A particle in a polyiamond of 17 triangles

·· ▼A ▲B ▼C ▲D ·· ··
▼E ▲F ▼G ▲H ▼I ▲J ··
▲K ▼L ▲M ▼N ▲O ▼P ▲Q

These equilateral triangles of side 1 are joined along their common edges. Bound the lowest eigenvalue λ₁ of the continuum −∇² with hard walls. Is the uncorrected Crouzeix–Raviart level a lower bound?

Bounds are rounded outwards (lower ones down, upper ones up), and the tabulated levels μ are rounded down. Gaps and percentages come from the printed numbers.

The area is 17√3/4, so Faber–Krahn gives λ₁ ≥ 2.468. Along the three lattice directions, chord lengths ℓ are at most (4, 3, 3) in N; (3, 3, 3) in G, H and I; (4, 3, 2) in L, M, O and P. Each chord costs at least π²/ℓ², |∇ψ|² is 2/3 of the three squared derivatives' sum, and no triangle, listed or not, has a smaller Σ1/ℓ² than the first, so λ₁ ≥ (2π²/3)(1/16 + 1/9 + 1/9) ≥ 1.873.

Crouzeix–Raviart functions are linear on each triangle and match only at edge midpoints. Their lowest level μ obeys μu = 16u − 4s, where s sums u over the other edges of an edge's two triangles. By Collatz–Wielandt, the largest s/u for any positive u on the 19 inner edges bounds μ from below:

edge | u | s | s/u ≤
AB | 36 | 42 + 77 = 119 | 3.306
BC | 42 | 36 + 77 + 27 = 140 | 3.334
BG | 77 | 36 + 42 + 82 + 97 = 257 | 3.338
CD | 27 | 42 + 47 = 89 | 3.297
DI | 47 | 27 + 82 + 47 = 156 | 3.320
EF | 42 | 82 + 59 = 141 | 3.358
FG | 82 | 77 + 42 + 59 + 97 = 275 | 3.354
FL | 59 | 42 + 82 + 31 + 43 = 198 | 3.356
GH | 97 | 77 + 82 + 82 + 84 = 325 | 3.351
HI | 82 | 47 + 97 + 84 + 47 = 275 | 3.354
HN | 84 | 97 + 82 + 53 + 50 = 282 | 3.358
IJ | 47 | 47 + 82 + 28 = 157 | 3.341
JP | 28 | 47 + 29 + 17 = 93 | 3.322
KL | 31 | 59 + 43 = 102 | 3.291
LM | 43 | 59 + 31 + 53 = 143 | 3.326
MN | 53 | 84 + 43 + 50 = 177 | 3.340
NO | 50 | 84 + 53 + 29 = 166 | 3.320
OP | 29 | 28 + 50 + 17 = 95 | 3.276
PQ | 17 | 28 + 29 = 57 | 3.353

So μ ≥ 16 − 4×47/14 = 18/7, from EF and HN. Liu's bound 1/λ₁ ≤ 1/μ + (0.1893h)² allows for what such functions miss on triangles of side h. With h = 1 it gives λ₁ ≥ 2.354. From above, take a continuous piecewise linear ψ with these values on the lattice with h = 1/2, where dots lie on the wall:

     ·   ·   ·   ·   ·
       ·   4   8   7   ·
 ·   ·   ·  13  16  11   ·
   ·   5  13  20  19  11   ·
     ·  10  17  19  16   8   ·
   ·   4   9  12  11   8   3   ·
 ·   ·   ·   ·   ·   ·   ·   ·   ·

With Σψ² = 3256 and Σψψ′ = 7921 over neighbouring pairs, λ₁ ≤ 32(9768 − 7921)/(9768 + 7921) ≤ 3.342. On finer meshes, the same two methods give:

h | edges | μ | lower | upper | gap/upper | time
1/2 | 89 | 2.91943 | 2.845 | 3.335 | 15% | 10 ms
1/4 | 382 | 3.0165 | 2.996 | 3.156 | 5.1% | 20 ms
1/8 | 1580 | 3.05126 | 3.0460 | 3.1014 | 1.8% | 50 ms
1/16 | 6424 | 3.0644 | 3.0630 | 3.0836 | 0.67% | 0.4 s (also bounding λ₂ to λ₅)

Given λ₂ ≥ 6.98 from the last mesh, Lehmann–Goerisch with 1093 quartic functions narrows this to 3.073179 ≤ λ₁ ≤ 3.073251.

At h = 1, μ ≈ 2.629. With λ₁ ≈ 3.0732, and from h = 1 to 1/16, μ/λ₁ − 1 is −14%, −5.0%, −1.8%, −0.71% and −0.29%. So μ isn't seen to exceed λ₁ on these meshes, though only Liu's term guarantees a bound. That term accounts for 33% of the slack at h = 1/2 and 14% at 1/16.